The transverse-field Ising model on a 13-site fragment of the face-centred cubic lattice, at Γ = 4

With Pauli matrices on 13 sites, H = C − Γ Σ Xᵢ and C = Σ J ZᵢZⱼ over 26 bonds:
J = 1 on the path 5–6–…–9, 1–2, 1–3, 1–4, 2–3, 2–4, 3–4, 3–6, 3–7, 3–8, 4–8, 4–9, 5–10, 5–11, 6–10, 6–11, 6–12, 7–12, 8–12, 10–11, 11–12, 11–13, 12–13
Bound the lowest energy E₀.

Bounds are rounded outwards (lower ones down, upper ones up), and the values g(b) are rounded down before they are summed. Errors come from the printed bounds.

C is least, −10, in 64 configurations, such as {1,2,6,8,11} down, which frustrates 1–2, 3–4, 3–7, 4–9, 5–10, 6–11, 7–12, 12–13. So −10 − 13×4 = −62 ≤ E₀ ≤ −52, the energy with every X = 1. Give each site half of its bonds' energy, of size at most ½Σ|J|. Xᵢ anticommutes with that, so E₀ ≥ −2×√(4² + 1²) − 4×√(4² + 1.5²) − √(4² + 2²) − 4×√(4² + 2.5²) − 2×√(4² + 3²) ≥ −58.675. That ignores frustration. Sharing out only 0.75C, and bounding the rest by C's minimum, E₀ ≥ −0.25×10 − 2×√(4² + 0.75²) − 4×√(4² + 1.125²) − √(4² + 1.5²) − 4×√(4² + 1.875²) − 2×√(4² + 2.25²) ≥ −58.382.

No off-diagonal element is positive, so E₀ ≥ min Hψ/ψ over configurations, for any ψ > 0 (Barta). Take ψ = r^(C/2) with r = 0.8985. If flipping site i raises C by 2bᵢ, then Hψ/ψ = Σ g(bᵢ) with g(b) = −b/2 − 4×0.8985ᵇ, which is at least −5.105 at b = 6, −4.843 at 5, −4.607 at 4, −4.402 at 3, −4.23 at 2, −4.094 at 1, −4 at 0, −3.952 at −1, −3.955 at −2, −4.015 at −3, −4.138 at −4, −4.331 at −5, −4.603 at −6. The worst configuration at each value of C:
C | configurations | down spins of the worst | Hψ/ψ
−10 | 64 | {1,2,6,8,11} | g(5) + g(4) + g(3) + g(2) + 6g(1) + 3g(0) ≥ −54.646
−8 | 352 | {3,5,9,10,12} | g(6) + g(5) + 2g(2) + 4g(1) + 2g(0) + 3g(−1) ≥ −54.64
−6 | 854 | {3,5,9,12} | g(6) + g(5) + g(3) + g(2) + g(1) + 3g(0) + 5g(−1) ≥ −54.434
−4 | 1272 | {1,2,6,8} | g(6) + g(5) + g(2) + 3g(1) + 2g(0) + 3g(−1) + g(−2) + g(−3) ≥ −54.286
−2 | 1380 | {6,8,11} | g(5) + g(4) + g(3) + 3g(1) + 3g(0) + g(−2) + 3g(−3) ≥ −54.134
0 | 1200 | {3,9,12} | g(6) + g(5) + g(2) + g(1) + 2g(0) + 3g(−1) + g(−2) + 3g(−3) ≥ −54.128
2 | 964 | {3,4,5} | g(4) + 2g(3) + 2g(1) + g(0) + 2g(−1) + 3g(−2) + g(−3) + g(−5) ≥ −53.714
4 | 792 | {5,9,10,12} | g(5) + g(2) + 3g(1) + 2g(0) + g(−1) + g(−2) + 3g(−3) + g(−6) ≥ −53.91
6 | 540 | {4,11} | 2g(5) + 2g(0) + 4g(−1) + 2g(−3) + 3g(−4) ≥ −53.938
8 | 320 | {1,2,8} | g(5) + 3g(1) + 2g(0) + 2g(−2) + 3g(−3) + g(−5) + g(−6) ≥ −54.014
10 | 216 | {1,8} | g(5) + g(3) + g(0) + 2g(−1) + 3g(−2) + 3g(−3) + g(−5) + g(−6) ≥ −53.993
12 | 104 | {9,11} | g(5) + g(2) + g(0) + 2g(−1) + 5g(−3) + 2g(−4) + g(−6) ≥ −53.931
14 | 60 | {1,4} | g(3) + 2g(1) + g(0) + 2g(−2) + 3g(−3) + g(−4) + 2g(−5) + g(−6) ≥ −53.948
16 | 48 | {4} | g(5) + g(0) + 2g(−1) + g(−2) + 3g(−3) + 2g(−4) + 2g(−5) + g(−6) ≥ −54.288
18 | 12 | {1…8,10,11,12} | 2g(2) + 8g(−3) + g(−4) + 2g(−6) ≥ −53.924
20 | 8 | {1} | g(3) + g(−1) + 2g(−2) + 3g(−3) + 2g(−4) + 3g(−5) + g(−6) ≥ −54.181
22 | 4 | {9} | g(2) + g(−2) + 6g(−3) + g(−4) + 2g(−5) + 2g(−6) ≥ −54.281
26 | 2 | {} | 2g(−2) + 4g(−3) + g(−4) + 4g(−5) + 2g(−6) ≥ −54.638
So Barta's bound is E₀ ≥ −54.646.

The eigenvector certifies −53.34457 ≤ E₀ ≤ −53.34456. It has mean X ≈ 0.98, and weight ≈ 0.024 on the 64 minima of C. Optimized Barta and Rayleigh bounds, with sizes counted after symmetry, and errors from that upper end relative to the 1.34456 that it gains below −52:
  log ψ ∝ C (1 parameter): −54.643 (96.6%) and −53.3347 (0.73%)
  a weight per bond (12 parameters): −54.313 (72%) and −53.3363 (0.61%)
  + ZᵢZⱼ at distance 2 (23 parameters, 0.3 s): −53.514 (13%) and −53.34432 (0.018%)
  + all ZᵢZⱼ (31 parameters, 0.4 s): −53.450 (7.8%) and −53.34447 (<0.01%)
  + any function of each bᵢ (44 parameters, 1 s): −53.362 (1.3%) and −53.34455 (<0.01%)
Minimizing ⟨H⟩ subject only to ⟨O†O⟩ ≥ 0 needs no enumeration. It gives −53.369 (1.8%; 99 moments) with O spanned by 1 and single Paulis, −53.369 (1.8%; 283 moments, 0.1 s) with bond ZZ too and −53.34471 (0.011%; 2139 moments, 6 s) with all bond strings.

The two simple lower bounds at other fields, each retuned, with wC shared out among the sites and the rest bounded by C's minimum:
Γ | w | anticommutation ≥ | r | Barta ≥ | E₀ ≤
0.25 | 0.05 | −13.03 | 0.58 | −11.80 | −11.00
1 | 0.2 | −22.10 | 0.748 | −19.02 | −16.96
3 | 0.55 | −46.29 | 0.8731 | −42.27 | −40.70
10 | 1 | −132.86 | 0.954 | −131.27 | −130.59